A ±J spin glass on the square-kagome lattice, repeating every 24 sites

The infinite square-kagome lattice has sites (−1,−1), (1,−1), (−1,1), (1,1) of type A and (3,0), (0,3) of type B, repeated with periods (6,0) and (0,6), with metric R² = x² + y². Spins σ = ±1 have H = −Σ J σσ′, with bonds on the pairs at R² = 4 and those at 5. The couplings have periods (12,0) and (0,12). A cell's sites are a (−1,−1), b (1,−1), c (5,−1), d (7,−1), e (3,0), f (9,0), g (−1,1), h (1,1), i (5,1), j (7,1), k (0,3), l (6,3), m (−1,5), n (1,5), o (5,5), p (7,5), q (3,6), r (9,6), s (−1,7), t (1,7), u (5,7), v (7,7), w (0,9), x (6,9). Two letters name a bond, which may cross into the next cell. Unless listed, J = 1.

Sample 1: J = −1 on gk, km, lo, mn, qu.
Sample 2: J = −1 on df, dx, eh, ij, mn, mr, nq, ou, qt, qu.
Sample 3: J = −1 on ab, af, bw, cd, eh, hk, km, lp, nt, op, pv, ux, vx.
Sample 4: J = −1 on af, cx, ij, km, lo, ms, pr, pv, ux.

Bound each sample's ground-state energy per cell, E₀, over all configurations of the infinite lattice.

Per cell, E = −S + 2W, where S is the sum of the strengths |J|, and W is that sum over the broken (positive) terms. A loop with a negative product of J is frustrated: it must break a bond. If such loops are weighted so that those through each term add to at most its strength, their total weight is at most W. Those tried here repeat no letter, and loops must close in the infinite lattice.

Sample 1 has S = 48. Its shortest candidates have 3 terms (ghk, lop, oqu), and the best weights give W ≥ 3. Breaking gh, lo, oq in every cell would pay for these, but gives mnts no break. Allowing up to 4, 5, 6 terms (4, 11, 24 candidates) gives 4, 13/3, 5.
The certificate puts weight 1 on ghk, lop, oqu, kmrstn, mnqtws. So E₀ ≥ −48 + 2·5 = −38.
Setting σ = +1 on the whole cell breaks gk, km, lo, mn, qu, so W = 5 and E₀ = −38. The shortest loops proved 60% of W.

Sample 2 has S = 48. Its shortest candidates have 3 terms (beh, cdx, dfj, ijl, kmn, mrs), and the best weights give W ≥ 6. Breaking be, cd, df, ij, km, mr in every cell would pay for these, but gives mnts no break. Allowing up to 4, 5, 6 terms (9, 17, 31 candidates) gives 7, 22/3, 8.
The certificate puts weight 1 on beh, cdx, dfj, ijl, kmn, mrs, loquvp, oprvxu. So E₀ ≥ −48 + 2·8 = −32.
Setting σ = +1 only on d, j, m, q breaks cd, eh, fj, jl, km, ms, oq, ou, so W = 8 and E₀ = −32. The shortest loops proved 75% of W. A ground state can break terms with spare strength only at zero density, and here these are ab, af, ag, aw, bw, ce, ci, ei, fg, gh, gk, hk, nq, nt, qt, st, sw, tw.

Sample 3 has S = 48. Its shortest candidates have 3 terms (afg, beh, cdx, ghk, kmn, nqt, prv), and the best weights give W ≥ 7.
The certificate puts weight 1 on afg, beh, cdx, ghk, kmn, nqt, prv. So E₀ ≥ −48 + 2·7 = −34.
Setting σ = +1 only on b, h, m, p, r, s, t, w, x, and reversing all spins with each step of (0,12), breaks af, be, cd, gh, mn, qt, rv, so W = 7 and E₀ = −34.

Sample 4 has S = 48. Its shortest candidates have 3 terms (afg, cdx, ijl, kmn, lop, mrs, uvx), and the best weights give W ≥ 7.
The certificate puts weight 1 on afg, cdx, ijl, kmn, lop, mrs, uvx. So E₀ ≥ −48 + 2·7 = −34.
Setting σ = +1 only on d, f, j, m, r, v, x breaks cd, fg, jl, lo, mn, rs, uv, so W = 7 and E₀ = −34.

All this took 2 s.